Two strictly correlated electrons in a double dot

In the continuous plane, the density ρ is a sum of normalized Gaussians ∝ exp(−a|r − R|²) with centres R on the z axis: weight 1 with a = 1 at z = 0 and weight 1 with a = 4 at z = 4. At distance d the two electrons repel with 1/d. V is the least mean repulsion of any plan, a joint distribution of their positions with density ρ.

Bounds on V are rounded outwards (lower ones down, upper ones up). Percentages come from the printed numbers.

Let s be the distance from the z axis. Each electron has ⟨z⟩ = 2, a variance of 4.313 in z, and ⟨s²⟩ = 0.3125. The mean d² is at most 4(4.313 + 0.3125), which would need a fixed centre of mass. As 1/d is falling and convex in d², V ≥ 0.2324, which misses by 4.5% of V (in percentages, the best upper bound below stands for V). Independent electrons would repel by 1.07 (uncertified).

Putting them on opposite sides of the axis keeps ρ and maximizes d² = (z − z′)² + (s + s′)², which leaves a transport problem in the half-plane of (z, s). On a mesh, a plan that pairs cells gives an upper bound. A bilinear Kantorovich potential with u(r) + u(r′) ≤ 1/d everywhere gives V ≥ ∫ρu. Both allow for the curvature of 1/d, at most 2/d³, inside the cells, and for the density beyond the mesh.
cells | V ≥ | V ≤ | gap/V | time
18×6 | 0.2359 | 0.2444 | 3.5% | 0.2 s
30×10 | 0.24133 | 0.24366 | 0.96% | 0.5 s
48×16 | 0.24273 | 0.24340 | 0.28% | 2 s
72×24 | 0.243032 | 0.243302 | 0.11% | 12 s
108×36 | 0.243126 | 0.243264 | 0.057% | 160 s

Moving the dots, with their shapes fixed (72×24 cells):
centres | V ≥ | V ≤
0, 1 | 0.6387 | 0.6415
0, 2 | 0.4424 | 0.4437
0, 6 | 0.1645 | 0.1648

The rest is uncertified, from the finest mesh. For an electron at a given z, the table has the density per unit length, the mean number to its left, its partner's mean position and distance, u on and off the axis, and half the Hartree potential on the axis, which an independent partner would give. Only the potentials' slopes are comparable.
z | per length | number to the left | partner's z | distance | u, s = 0 | u, s = 0.4 | ½v_H
−1 | 0.21 | 0.08 | 3.5 | 4.6 | −0.008 | −0.009 | 0.67
−0.5 | 0.44 | 0.24 | 3.8 | 4.4 | 0.017 | 0.016 | 0.90
0 | 0.56 | 0.50 | 4.0 | 4.1 | 0.045 | 0.043 | 1.01
0.5 | 0.44 | 0.76 | 4.2 | 3.9 | 0.076 | 0.074 | 0.93
1 | 0.21 | 0.92 | 4.4 | 3.7 | 0.112 | 0.109 | 0.74
1.5 | 0.06 | 0.98 | 4.6 | 3.4 | 0.153 | 0.149 | 0.59
2 | 0.01 | 1.00 | 4.8 | 3.2 | 0.200 | 0.193 | 0.53
2.5 | 0.001 | 1.00 | 3.7 | 3.3 | 0.245 | 0.240 | 0.55
3 | 0.02 | 1.00 | −1.7 | 5.0 | 0.250 | 0.246 | 0.72
3.5 | 0.42 | 1.08 | −0.9 | 4.6 | 0.230 | 0.226 | 1.29
4 | 1.13 | 1.50 | −0.01 | 4.1 | 0.205 | 0.201 | 1.90
4.5 | 0.42 | 1.92 | 0.9 | 3.7 | 0.173 | 0.169 | 1.26

The plan has a correlation coefficient of −0.88 along the axis and −0.76 across it. Its mean d² is 17.28, against the limit of 18.5, and d has mean 4.142 and spread 0.35. With 0.998 electrons below z = 2, both lie on one side of it with probability 0.002; the least possible is 0.002, and independence gives 0.50.